Weighted cluster bounds for the extended Hubbard model on the tetragonal lattice at n = 1

Spin-½ electrons move on an infinite three-dimensional lattice. The bond vectors, in the lattice basis, are of two types:
  α (in the layers): (1,0,0), (0,1,0), with t = 1, V = 1.5
  β (between layers): (0,0,1), with t = 0.8, V = 1.2
Each site has six bonds.

  H = Σ_bonds [−t T_ij + V q_i q_j] + Σ_sites (U/2) q_i²,

with T_ij = Σ_σ (c†_iσ c_jσ + h.c.) and q_i = n_i − 1. Here U = 10. There is n = 1 electron per site, and e is the ground-state energy per site. How well do clusters of 2 to 8 sites bound e from below?

Bounds are rounded outwards (lower ones down, upper ones up), and levels are rounded down unless marked “about”. Unless stated otherwise, gaps and percentages come from the printed numbers.

Single bonds. Sharing each site's terms equally among its bonds writes H as a sum of two-site operators h.
  α, 2 per cell: h = −T_12 + 1.5 q_1 q_2 + (5/6)(q_1² + q_2²). Its covalent and even ionic singlets form [[0, −2], [−2, 1/6]]. With N = 0 to 4 electrons the lowest levels are 19/6, −1/6, 1/12 − (1/12)√577 ≥ −1.9185, −1/6 and 19/6.
  β, 1 per cell: h = −0.8 T_12 + 1.2 q_1 q_2 + (5/6)(q_1² + q_2²). Its covalent and even ionic singlets form [[0, −1.6], [−1.6, 7/15]]. The levels are 43/15, 1/30, 7/30 − (1/30)√2353 ≥ −1.3836, 1/30 and 43/15.
The minima add, so e ≥ 2 × (−1.9185) − 1.3836 = −5.2206.

Upper bounds come from trial states. Uncorrelated sites, filled at random so as to minimize just the on-site terms, have energy 0. A Hartree–Fock state in a doubled cell (local spins up to 0.44, hardly any net spin) gives e ≤ −0.5563. Separate rods holding 2/3 of the bonds, in matrix-product states of bond dimension 50, give e ≤ −0.4315. A gap is the distance from a lower bound to −0.5563, relative to the energy 0.5563 gained over the uncorrelated sites.

Anderson's clusters. Averaging a ground state over the lattice's symmetries keeps its energy and gives equivalent terms equal means. So if a cluster operator h has the same total coefficient, for each type of term, as one cell of H, then e = ⟨h⟩, which is at least the lowest level λ of h over all sectors of particle number and Sᶻ. Particle–hole symmetry makes a chemical potential unnecessary. A cluster's means refer to the lowest state of h, or to a mixture if there are several. The table gives the lower bound on e when each total is shared equally, and when the shares are optimized. Sites are named by position, so 100 is the site at (1,0,0).
row | sites | shape | bonds | largest sector | equal weights | optimized | gap | seconds
(a) | 000 001 010 | path | 1α 1β | 9 | −3.9832 | −3.3746 | 507% | <0.1
(b) | 000 001 010 011 | 4-ring | 2α 2β | 36 | −3.1661 | −3.1661 | 469% | <0.1
(c) | 000 001 010 100 | star | 2α 1β | 36 | −2.4882 | −1.9674 | 254% | <0.1
(d) | 000 001 010 100 110 | 4-ring, one dangling site | 4α 1β | 100 | −2.2846 | −1.7993 | 223% | <0.1
(e) | 001 010 011 021 111 | star | 3α 1β | 100 | −2.1223 | −1.5097 | 171% | <0.1
(f) | 000 001 010 011 100 110 | two 4-rings | 5α 2β | 400 | −1.7894 | −1.5860 | 185% | 0.2
(g) | 011 101 110 111 121 211 | star | 4α 1β | 400 | −2.0106 | −1.2736 | 129% | 0.2
(h) | 000 001 010 011 100 101 110 | three 4-rings | 6α 3β | 1225 | −1.6117 | −1.4435 | 159% | 1
(i) | 011 101 110 111 112 121 211 | star | 4α 2β | 1225 | −1.7478 | −1.0365 | 86% | 0.5
(j) | 000 001 010 011 100 101 110 111 | six 4-rings | 8α 4β | 4900 | −1.3991 | −1.3991 | 152% | 0.8
(k) | 011 021 101 110 111 112 121 211 | 4-ring, four dangling sites | 6α 2β | 4900 | −1.7381 | −1.0160 | 83% | 3
With equal weights (k) loses to some smaller cluster. Optimized, (g) with 6 sites beats every equal-weight row. At equal size, optimized (c) beats (b), (e) beats (d), (g) beats (f), (i) beats (h) and (k) beats (j) despite having fewer bonds.

Number the sites as listed, from 1. Row (a) has bonds α 13, β 12. Its optimized weights round to
  h = −2 T_13 − 0.8 T_12 + 3.22 q_1² + 0.11 q_2² + 1.67 q_3² + 3 q_1 q_3 + 1.2 q_1 q_2.
With 0, 1, 2, … electrons the lowest levels are about 9.20, 0.66, −3.375, −3.375, −3.375, 0.66, 9.20. The proved minimum gives e ≥ −3.3746.

Row (e) has bonds α 13 34 35, β 23. Its optimized weights round to
  h = −2(T_13 + T_34 + T_35)/3 − 0.8 T_23 + 0.51(q_1² + q_4² + q_5²)/3 + 0.43 q_2² + 4.06 q_3² + 3(q_1 q_3 + q_3 q_4 + q_3 q_5)/3 + 1.2 q_2 q_3.
The levels are about 9.20, 0.67, −1.512, −1.45, −1.43, −1.509, −1.43, −1.45, −1.512, 0.67, 9.20. The proved minimum gives e ≥ −1.5116. A separate certificate, not shown, has less rounded coefficients, and its own minimum over all particle numbers gives −1.5097.

Row (g) has bonds α 14 24 45 46, β 34. Its optimized weights round to
  h = −2(T_14 + T_24 + T_45 + T_46)/4 − 0.8 T_34 + 0.42(q_1² + q_2² + q_5² + q_6²)/4 + 0.66 q_3² + 3.92 q_4² + 3(q_1 q_4 + q_2 q_4 + q_4 q_5 + q_4 q_6)/4 + 1.2 q_3 q_4.
The levels are about 9.20, 0.85, −1.272, −1.269, −1.21, −1.21, −1.274, −1.21, −1.21, −1.269, −1.272, 0.85, 9.20. The proved minimum gives e ≥ −1.2739. A separate certificate with less rounded coefficients gives −1.2736.

Row (k) has bonds α 12 15 27 35 57 58, β 45 56. In its certificate, h is the sum over rows of the coefficient times the average of the operators.
operators | equal share | mean at equal shares (uncertified) | optimized coefficient, rounded
T_ij on α bonds, total −2:
  T_12, T_27 | 1/3 | 1.16 | −0.07
  T_15, T_57 | 1/3 | 0.46 | −0.99
  T_35, T_58 | 1/3 | 0.73 | −0.94
q_i², total 5:
  q_1², q_7² | 1/4 | 0.20 | 0.55
  q_2² | 1/8 | 0.31 | 0
  q_3², q_8² | 1/4 | 0.09 | 0.22
  q_4², q_6² | 1/4 | 0.16 | 0.1
  q_5² | 1/8 | 0.42 | 4.13
q_i q_j on α bonds, total 3:
  q_1 q_2, q_2 q_7 | 1/3 | −0.14 | −0.02
  q_1 q_5, q_5 q_7 | 1/3 | −0.05 | 1.7
  q_3 q_5, q_5 q_8 | 1/3 | −0.07 | 1.32
The terms that leave no choice add −0.8(T_45 + T_56)/2 + 1.2(q_4 q_5 + q_5 q_6)/2.
The levels are about 9.20, 0.69, −1.016, −1.014, −1.017, −0.999, −0.983, −1.002, −1.016, −1.002, −0.983, −0.999, −1.017, −1.014, −1.016, 0.69, 9.20. The proved minimum gives e ≥ −1.0172. A separate certificate with less rounded coefficients gives −1.0160. Equal weights let ⟨T_12⟩ exceed ⟨T_15⟩ by 0.70, and the optimum brings both to about 0.67.

Reweighting (k) gains 0.7221, or 61% of its gap at equal weights. By the unrounded bounds of separate runs, reweighting only q_i² gives 62% of that gain, only T_ij gives 16% and only q_i q_j gives 10%. Reweighting all but q_i² gives 17%, all but T_ij gives 76% and all but q_i q_j gives 92%.

The gap 0.4597 of (k) splits among the terms of H by the difference of their uncertified means:
term | coefficient per site | mean in the bound | in the best trial state | part of the gap
T_ij on α bonds | −2 | 0.6695 | 0.3922 | 0.555
T_ij on β bonds | −0.8 | 0.5827 | 0.2985 | 0.227
q_i² | 5 | 0.2183 | 0.1076 | −0.554
q_i q_j on α bonds | 3 | −0.0739 | −0.0192 | 0.164
q_i q_j on β bonds | 1.2 | −0.0674 | −0.0111 | 0.068

Result: −1.0160 ≤ e ≤ −0.5563, a gap of 83%. The lower bound comes from the separate certificate for row (k).